Beyond T2 with three-electron density matrices: chlorobenzene (C₆H₅Cl) with C1–Cl at 2.5 Å, (8e, 8o)

The model geometry is planar C2v, with these bond lengths in Å: C1–Cl 1.73; C1–C2, C1–C6 1.39; C2–C3, C5–C6 1.38; C3–C4, C4–C5 1.38; C2–H1, C6–H5 1.08; C3–H2, C5–H4 1.08; C4–H3 1.08. Angles: C6–C1–C2 121°, C3–C2–C1 119°, H1–C2–C1 120°, H2–C3–C2 119°. From there C1–Cl is set to 2.5 Å, the pieces moving rigidly. H is the Coulomb Hamiltonian of 8 electrons in the 8 natural orbitals of a ¹A₁ CASSCF/6-31G solution, with 25 inner orbitals (14 a₁, 2 b₁, 9 b₂) kept full. This finite model is defined by its integrals in double precision, and its lower bounds say nothing about the continuum.

Orbitals (C2v labels; main atomic weights):
1 (b₁): π(C–C); C3/C5 2p 36%, C2/C6 2p 30%, C4 2p 20%
2 (a₂): π(C2–C3, C5–C6); C2/C6 2p 51%, C3/C5 2p 49%
3 (b₁): π(C–C); C1 2p 38%, C4 2p 30%, C2/C6 2p 19%
4 (a₁): σ(C1–Cl); Cl 3p 63%, C1 2p 28%
5 (a₁): σ*(C1–Cl); C1 2p 45%, Cl 3p 37%
6 (b₁): π*(C–C); C1 2p 35%, C4 2p 31%, C2/C6 2p 21%
7 (a₂): π*(C2–C3, C5–C6); C3/C5 2p 50%, C2/C6 2p 50%
8 (b₁): π*(C–C); C3/C5 2p 37%, C2/C6 2p 30%, C4 2p 20%

The determinant Φ with occupations |22220000⟩ lies at −689.4141 hartree. E is H's lowest singlet eigenvalue, in millihartree (mEh) from there, and −E will be called the correlation energy. How much of the gap that the two-electron conditions leave do the four three-electron conditions close, and which of them matter?

Energy bounds are rounded outwards (lower ones down, upper ones up). The gaps and percentages that follow come from the printed numbers, except the last sentence's shares, which are rounded to add up to 100%.

⟨H⟩ is linear in the one- and two-electron density matrices (the moments), so its minimum under conditions that every state obeys is a lower bound, here certified in interval arithmetic. The minimizing moments are called the optimum. With annihilators a, occupations n = a†a and their total N, ⟨B†B⟩ ≥ 0 for any linear combination B of monomials aa (D), a†a† (Q) or a†a (G). For aaa (T1) or a†aa (T2), the three-electron terms cancel in ⟨B†B + BB†⟩ ≥ 0. The moments are spin-invariant, and obey the sum rules ⟨X(N − 8)⟩ = ⟨XS_z⟩ = 0 for X = 1 or a†a.

Full CI (492 ¹A₁ functions) gives a state Ψ with the leading weights |22220000⟩ 0.801, |22202000⟩ 0.072, |21120110⟩ 0.029, |22020200⟩ 0.021, |20220020⟩ 0.020, |11220011⟩ 0.012. Ψ proves E ≤ −132.5596 and is numerically exact, so a lower bound's gap to that is its own slack. With two-electron moments alone:
conditions | E ≥ | gap | gap over −E | seconds
DQG | −151.78 | 19.2204 | 14% | 0.3
DQG+T1 | −139.48 | 6.9204 | 5.2% | 0.7
DQG+T1+T2 | −133.657 | 1.0974 | 0.83% | 3.4

T1 and T2 each ask only that a sum of two squares be positive. With three-electron moments as further unknowns, each square can be held positive alone: ⟨B†B⟩ ≥ 0 for B of type aaa (D3) and a†a†a† (Q3), which add up to T1, and a†aa (E3) and a†a†a (F3), which add up to T2. The sum rules, now also with X = a†a†aa, tie the 56 electron triples to the 28 pairs. The unknowns grow from 352 to 4,488, and the new conditions are matrices of these sizes, by spatial symmetry.
operators | a₁ | a₂ | b₁ | b₂
D3, Q3, spin 1/2 | 42 | 42 | 52 | 32
D3, Q3, spin 3/2 | 14 | 14 | 12 | 16
E3, F3, spin 1/2 | 128 | 128 | 160 | 96
E3, F3, spin 3/2 | 56 | 56 | 64 | 48

Each line below adds some of them to DQG+T1+T2. An eigenvalue is the least value of a condition's mean square over B with coefficients of norm 1, and the last column has those below −10⁻⁵ of the conditions left out, at the optimum found. That optimum is uncertified. Its three-electron moments do not enter ⟨H⟩ and need not be unique, so one violated inequality can sometimes be mended at no cost, even where the whole condition cannot.
added | E ≥ | gap over −E | share of the DQG+T1+T2 gap closed | seconds | eigenvalues
D3 and Q3 | −133.650 | 0.82% | 0.6% | 80 | E3 −0.0048, F3 −0.0046
E3 | −132.979 | 0.32% | 62% | 108 | D3 −0.00009, Q3 −0.0015, F3 −0.0027
F3 | −133.022 | 0.35% | 58% | 102 | D3 −0.0018, Q3 −0.00010, E3 −0.0027
E3 and F3 | −132.7359 | 0.13% | 84% | 125 | D3 −0.00004, Q3 −0.00003
all four | −132.7328 | 0.13% | 84% | 122 | –

With D3 and Q3, the optimum violates E3, for example on orbitals 3 [π(C–C)], 6 [π*(C–C)] and 7 [π*(C2–C3, C5–C6)]. Take B₁ = a†₆↓a₇↑a₃↑ and B₂ = a†₃↓a₇↑a₆↑.
rounded mean of | Ψ | optimum
B₁†B₁ = n₃↑(1−n₆↓)n₇↑ = n₃↑n₇↑ − n₃↑n₆↓n₇↑ | 0.0311 | 0.0316
B₂†B₂ = (1−n₃↓)n₆↑n₇↑ | 0.0020 | 0.0012
B₁†B₂ = −n₇↑a†₃↑a†₃↓a₆↓a₆↑ | 0.0069 | 0.0085
In the last column the cross term's size exceeds the Cauchy–Schwarz limit √(0.0316×0.0012) = 0.0062. For B = B₁ − 3B₂, ⟨B†B⟩ = 0.0316 + 9×0.0012 − 6×0.0085 = −0.0086, against 0.0077 in Ψ. T2 lets this pass, because the optimum's ⟨BB†⟩ is about 7.2, which makes up for it. Imposing this 2×2 block alone gains next to nothing.

With E3, the optimum violates F3, for example on orbitals 2 [π(C2–C3, C5–C6)], 3 [π(C–C)], 4 [σ(C1–Cl)], 5 [σ*(C1–Cl)] and 8 [π*(C–C)]. Take B₁ = a†₅↑a†₅↓a₂↓, B₂ = a†₄↑a†₄↓a₂↓ and B₃ = a†₂↑a†₃↓a₈↓.
rounded mean of | Ψ | optimum
B₁†B₁ = n₂↓(1−n₅↑)(1−n₅↓) = n₂↓ − n₂↓n₅↑ − n₂↓n₅↓ + n₂↓n₅↑n₅↓ | 0.86182 | 0.86074
B₂†B₂ = n₂↓(1−n₄↑)(1−n₄↓) | 0.07850 | 0.07859
B₃†B₃ = (1−n₂↑)(1−n₃↓)n₈↓ | 0.00079 | 0.00088
B₁†B₂ = n₂↓a†₄↑a†₄↓a₅↓a₅↑ | −0.25923 | −0.25940
B₁†B₃ = a†₂↓a₅↓a₅↑a†₂↑a†₃↓a₈↓ = −a†₂↑a†₂↓a†₃↓a₈↓a₅↓a₅↑ | 0.00047 | 0.00015
B₂†B₃ = a†₂↓a₄↓a₄↑a†₂↑a†₃↓a₈↓ = −a†₂↑a†₂↓a†₃↓a₈↓a₄↓a₄↑ | −0.00017 | 0.00090
For B = 2B₁ + 7B₂ − 6B₃, the last column gives ⟨B†B⟩ = 4×0.86074 + 49×0.07859 + 36×0.00088 − 28×0.25940 − 24×0.00015 − 84×0.00090 = −0.01685, against 0.06678 in Ψ. T2 lets this pass, because the optimum's ⟨BB†⟩ is about 34, which makes up for it. Imposing this 3×3 block alone gains next to nothing.

With F3, the optimum violates E3, for example on orbitals 1 [π(C–C)], 4 [σ(C1–Cl)], 5 [σ*(C1–Cl)], 6 [π*(C–C)], 7 [π*(C2–C3, C5–C6)] and 8 [π*(C–C)]. Take B₁ = a†₇↓a₄↓a₄↑, B₂ = a†₇↓a₅↓a₅↑, B₃ = a†₆↑a₈↑a₇↑ and B₄ = a†₁↑a₇↑a₆↑, with B₃†B₄ = 0.
rounded mean of | Ψ | optimum
B₁†B₁ = n₄↑n₄↓(1−n₇↓) = n₄↑n₄↓ − n₄↑n₄↓n₇↓ | 0.86165 | 0.86076
B₂†B₂ = n₅↑n₅↓(1−n₇↓) | 0.07868 | 0.07881
B₃†B₃ = (1−n₆↑)n₇↑n₈↑ | 0.00127 | 0.00144
B₄†B₄ = (1−n₁↑)n₆↑n₇↑ | 0.00106 | 0.00111
B₁†B₂ = (1−n₇↓)a†₄↑a†₄↓a₅↓a₅↑ | −0.25900 | −0.25897
B₁†B₃ = a†₄↑a†₄↓a₇↓a†₆↑a₈↑a₇↑ = a†₄↑a†₄↓a†₆↑a₈↑a₇↓a₇↑ | 0.00003 | −0.00021
B₁†B₄ = a†₄↑a†₄↓a₇↓a†₁↑a₇↑a₆↑ = −a†₁↑a†₄↑a†₄↓a₇↓a₇↑a₆↑ | −0.00015 | 0.00016
B₂†B₃ = a†₅↑a†₅↓a₇↓a†₆↑a₈↑a₇↑ = a†₅↑a†₅↓a†₆↑a₈↑a₇↓a₇↑ | −0.00002 | 0.00095
B₂†B₄ = a†₅↑a†₅↓a₇↓a†₁↑a₇↑a₆↑ = −a†₁↑a†₅↑a†₅↓a₇↓a₇↑a₆↑ | 0.00015 | −0.00110
For B = 2B₁ + 7B₂ − 4B₃ + 5B₄, the last column gives ⟨B†B⟩ = 4×0.86076 + 49×0.07881 + 16×0.00144 + 25×0.00111 − 28×0.25897 + 16×0.00021 + 20×0.00016 − 56×0.00095 − 70×0.00110 = −0.01928, against 0.10488 in Ψ. T2 lets this pass, because the optimum's ⟨BB†⟩ is about 25, which makes up for it. Imposing this 4×4 block alone gains next to nothing.

The optima can be compared with Ψ. In this selection, n with no arrow counts both spins, and S is an orbital's spin.
rounded mean of | Ψ | all four | DQG+T1+T2 | DQG
n₁ | 1.957 | 1.957 | 1.956 | 1.945
n₂ | 1.899 | 1.898 | 1.896 | 1.884
n₃ | 1.890 | 1.889 | 1.886 | 1.869
n₄ | 1.825 | 1.825 | 1.824 | 1.818
n₅ | 0.176 | 0.176 | 0.177 | 0.195
n₆ | 0.111 | 0.112 | 0.114 | 0.123
n₇ | 0.102 | 0.103 | 0.105 | 0.113
n₈ | 0.040 | 0.041 | 0.041 | 0.053
a†₅↑a†₅↓a₄↓a₄↑ | −0.273 | −0.273 | −0.272 | −0.276
a†₆↑a†₆↓a₃↓a₃↑ | −0.150 | −0.150 | −0.151 | −0.141
a†₇↑a†₇↓a₂↓a₂↑ | −0.149 | −0.149 | −0.149 | −0.142
S₃·S₇ | −0.023 | −0.023 | −0.023 | −0.027
S₂·S₆ | −0.023 | −0.023 | −0.023 | −0.026

So −132.7328 ≤ E ≤ −132.5596. The three-electron conditions divide the gap by about 1.0974/0.1732 = 6.3, for 36 times the run time. What is left is the sum of the certificate's squares in Ψ. In the one found, before rounding, E3 holds 50%, F3 holds 47% and the others 3%.